Onsager's bound for 20 line charges in an anisotropic harmonic trap

20 classical line charges (or point vortices) move in a plane, each of charge q = 1. A pair at distance r has the energy −qq′ ln r, and the trap gives each particle (2x² + 3y²)/2. Enclose the lowest energy E₀.

Bounds are rounded outwards (lower ones down, upper ones up). Gaps come from the printed bounds.

Onsager's idea is to smear each charge over a disc of radius a. By Newton's theorem that can only lower the repulsions, and it adds the self-energy q²(1/8 − ½ ln a). The result is a charged fluid, whose energy is convex in its density, so it can't lie below the fluid's equilibrium.

The fluid. A uniform ellipse with charge Q = 20 and semi-axes X, Y has the inner field 2Q(x/X, y/Y)/(X + Y). To cancel the trap it needs X(X + Y) = 20 and Y(X + Y) = 40/3. So (X + Y)² = 100/3, X = 3.4641 and Y = 2.3094. Its energy is Q²[3/8 − ½ ln((X + Y)/2)] = 400[3/8 − ¼ ln(25/3)] = −62.0264.

Smearing also raises a particle's trap energy by (5/8)qa². The two costs are least at a² = (2/5)q, when the disc has the fluid's density, and then total q²(3/8 − ½ ln a). So a = 0.6325, and with the unrounded a each particle costs 0.604073. Subtracting 12.0815 gives E₀ ≥ −74.108.

The best of 300 numerical descents gives −74.108 ≤ E₀ ≤ −73.977. Smearing adds 2.000 to each of its second moments Σqx², which the table compares with the fluid's.
axis | fluid's edge | farthest particle | fluid's moment | crystal's | smeared crystal's
x | 3.46 | 2.92 | 60.00 | 58.03 | 60.03
y | 2.31 | 1.74 | 26.67 | 24.65 | 26.65

Overlapping discs account for 13.3% of the gap (uncertified, from unrounded values): 32 pairs within 1.26, the closest at 1.06. The rest is the smeared crystal's energy above the fluid's. Relative to Σq² = 20, the gap is 0.66%. Other shapes, each at its best size, do no better:
smearing | lower bound | gap
hollow rings | −75.08 | 5.5%
Gaussian clouds | −74.494 | 2.6%